Positive operators on three qubits: is AB + BA ≥ 0?

X, Y, Z are Pauli matrices, and a string is a product of them. Show that A and B are nonnegative, and decide whether AB + BA ≥ 0, as it would be for numbers.
  (a) A = 8 − 3Z₁ − 4Z₁X₂ − 3Z₂; B = 10 − 4Z₂ − 3Z₃ + 3Z₁Z₃
  (b) A = 6 − Z₁ + Z₁X₂ + 4Z₂; B = 6 − 3Z₂ + 2Z₃ + Z₁Z₃
  (c) A = 4 − Z₁ − 2Z₁X₂ + Z₂; B = 4 + Z₂ + 2Z₃ + Z₁Z₃
  (d) A = 5 + 3Z₁ − Z₁X₂ − Z₂; B = 4 + Z₂ − 2Z₃ + Z₁Z₃

Bounds are rounded outwards (lower ones down, upper ones up).

(a) A sum Σ aP of mutually anticommuting strings squares to Σ a², so it is at least −√(Σ a²). Splitting the terms into such groups,
  −4Z₁X₂ − 3Z₂ ≥ −√(16 + 9) = −5
  −3Z₁ ≥ −3
and A ≥ 0. Likewise
  −4Z₂ − 3Z₃ + 3Z₁Z₃ ≥ −10 (term by term)
and B ≥ 0. If A and B commuted, that would settle it. But AB − BA = −32iZ₁Y₂.

Anticommuting pairs drop out of the symmetric product: AB + BA = 184 + 24Z₁Z₂ + 66Z₁Z₃ − 66Z₃ − 60Z₁ + 24Z₁X₂Z₃ − 24X₂Z₃ − 80Z₁X₂ + 18Z₂Z₃ − 18Z₁Z₂Z₃ − 124Z₂. The question is whether M = AB + BA = 184 + 2H is nonnegative, where H = 12Z₁Z₂ + 33Z₁Z₃ − 33Z₃ − 30Z₁ + 12Z₁X₂Z₃ − 12X₂Z₃ − 40Z₁X₂ + 9Z₂Z₃ − 9Z₁Z₂Z₃ − 62Z₂.

Take these blocks side by side (unnormalized, with Z = 1 on ↑):
  |↓↑⟩ on sites 1 and 3, with ⟨Z₁⟩ = ⟨Z₁Z₃⟩ = −1, ⟨Z₃⟩ = 1
  6|↑⟩ − |↓⟩ on site 2, with ⟨X₂⟩ = −12/37, ⟨Z₂⟩ = 35/37
A term's mean is the product of its parts' means in the blocks. This gives ⟨H⟩ = 12·(−1)·(35/37) + 33·(−1) − 33 − 30·(−1) + 12·(−1)·(−12/37) − 12·(−12/37) − 40·(−1)·(−12/37) + 9·(35/37) − 9·(−1)·(35/37) − 62·(35/37) = −3484/37 ≤ −94.1621. Then ⟨M⟩ = 184 + 2·(−3484/37) = −160/37 ≤ −4.3243, so the inequality is false. M's least eigenvalue (uncertified) is about −4.482.

(b) Grouping the terms,
  Z₁X₂ + 4Z₂ ≥ −√(1 + 16) = −√17
  −Z₁ ≥ −1
and A ≥ 5 − √17 ≥ 0.87. Likewise
  −3Z₂ + 2Z₃ + Z₁Z₃ ≥ −6 (term by term)
and B ≥ 0. But AB − BA = 6iZ₁Y₂.

Now AB + BA = 48 + 6Z₁Z₂ + 8Z₁Z₃ + 22Z₃ − 12Z₁ + 4Z₁X₂Z₃ + 2X₂Z₃ + 12Z₁X₂ + 16Z₂Z₃ + 8Z₁Z₂Z₃ + 12Z₂. The question is whether M = AB + BA = 48 + 2H is nonnegative, where H = 3Z₁Z₂ + 4Z₁Z₃ + 11Z₃ − 6Z₁ + 2Z₁X₂Z₃ + X₂Z₃ + 6Z₁X₂ + 8Z₂Z₃ + 4Z₁Z₂Z₃ + 6Z₂.

Take the state:
  2|↑↑↓⟩ − |↑↓↓⟩ on sites 1, 2 and 3, with ⟨Z₁⟩ = 1, ⟨Z₂⟩ = ⟨Z₁Z₂⟩ = 3/5, ⟨Z₃⟩ = ⟨Z₁Z₃⟩ = −1, ⟨Z₁X₂⟩ = −4/5, ⟨X₂Z₃⟩ = ⟨Z₁X₂Z₃⟩ = 4/5, ⟨Z₂Z₃⟩ = ⟨Z₁Z₂Z₃⟩ = −3/5
This gives ⟨H⟩ = 3·(3/5) + 4·(−1) + 11·(−1) − 6 + 2·(4/5) + 4/5 + 6·(−4/5) + 8·(−3/5) + 4·(−3/5) + 6·(3/5) = −126/5 = −25.2. Then ⟨M⟩ = 48 + 2·(−25.2) = −2.4, so the inequality is false. M's least eigenvalue is about −2.485.

(c) Grouping the terms,
  −2Z₁X₂ + Z₂ ≥ −√(4 + 1) = −√5
  −Z₁ ≥ −1
and A ≥ 3 − √5 ≥ 0.76. Likewise
  Z₂ + 2Z₃ + Z₁Z₃ ≥ −4 (term by term)
and B ≥ 0. But AB − BA = 4iZ₁Y₂.

Now AB + BA = 34 − 2Z₁Z₂ + 4Z₁Z₃ + 14Z₃ − 8Z₁ − 8Z₁X₂Z₃ − 4X₂Z₃ − 16Z₁X₂ + 4Z₂Z₃ + 2Z₁Z₂Z₃ + 16Z₂. The question is whether M = AB + BA = 34 + 2H is nonnegative, where H = −Z₁Z₂ + 2Z₁Z₃ + 7Z₃ − 4Z₁ − 4Z₁X₂Z₃ − 2X₂Z₃ − 8Z₁X₂ + 2Z₂Z₃ + Z₁Z₂Z₃ + 8Z₂.

Take the state:
  |↑↑↓⟩ + 4|↑↓↓⟩ on sites 1, 2 and 3, with ⟨Z₁⟩ = 1, ⟨Z₂⟩ = ⟨Z₁Z₂⟩ = −15/17, ⟨Z₃⟩ = ⟨Z₁Z₃⟩ = −1, ⟨Z₁X₂⟩ = 8/17, ⟨X₂Z₃⟩ = ⟨Z₁X₂Z₃⟩ = −8/17, ⟨Z₂Z₃⟩ = ⟨Z₁Z₂Z₃⟩ = 15/17
This gives ⟨H⟩ = 15/17 + 2·(−1) + 7·(−1) − 4 − 4·(−8/17) − 2·(−8/17) − 8·(8/17) + 2·(15/17) + 15/17 + 8·(−15/17) = −297/17 ≤ −17.4705. Then ⟨M⟩ = 34 + 2·(−297/17) = −16/17 ≤ −0.9411, so the inequality is false. M's least eigenvalue is about −0.944.

(d) Grouping the terms,
  −Z₁X₂ − Z₂ ≥ −√(1 + 1) = −√2
  3Z₁ ≥ −3
and A ≥ 2 − √2 ≥ 0.58. Likewise
  Z₂ − 2Z₃ + Z₁Z₃ ≥ −4 (term by term)
and B ≥ 0. But AB − BA = 2iZ₁Y₂.

Now AB + BA = 38 + 6Z₁Z₂ − 2Z₁Z₃ − 14Z₃ + 24Z₁ + 4Z₁X₂Z₃ − 2X₂Z₃ − 8Z₁X₂ + 4Z₂Z₃ − 2Z₁Z₂Z₃ + 2Z₂. The question is whether M = AB + BA = 38 + 2H is nonnegative, where H = 3Z₁Z₂ − Z₁Z₃ − 7Z₃ + 12Z₁ + 2Z₁X₂Z₃ − X₂Z₃ − 4Z₁X₂ + 2Z₂Z₃ − Z₁Z₂Z₃ + Z₂.

Take the state:
  |↓↑↑⟩ − 2|↓↓↑⟩ on sites 1, 2 and 3, with ⟨Z₁⟩ = ⟨Z₁Z₃⟩ = −1, ⟨Z₂⟩ = ⟨Z₂Z₃⟩ = −3/5, ⟨Z₃⟩ = 1, ⟨Z₁X₂⟩ = ⟨Z₁X₂Z₃⟩ = 4/5, ⟨Z₁Z₂⟩ = ⟨Z₁Z₂Z₃⟩ = 3/5, ⟨X₂Z₃⟩ = −4/5
This gives ⟨H⟩ = 3·(3/5) + 1 − 7 + 12·(−1) + 2·(4/5) + 4/5 − 4·(4/5) + 2·(−3/5) − 3/5 − 3/5 = −97/5 = −19.4. Then ⟨M⟩ = 38 + 2·(−19.4) = −0.8, so the inequality is false. M's least eigenvalue is about −0.828.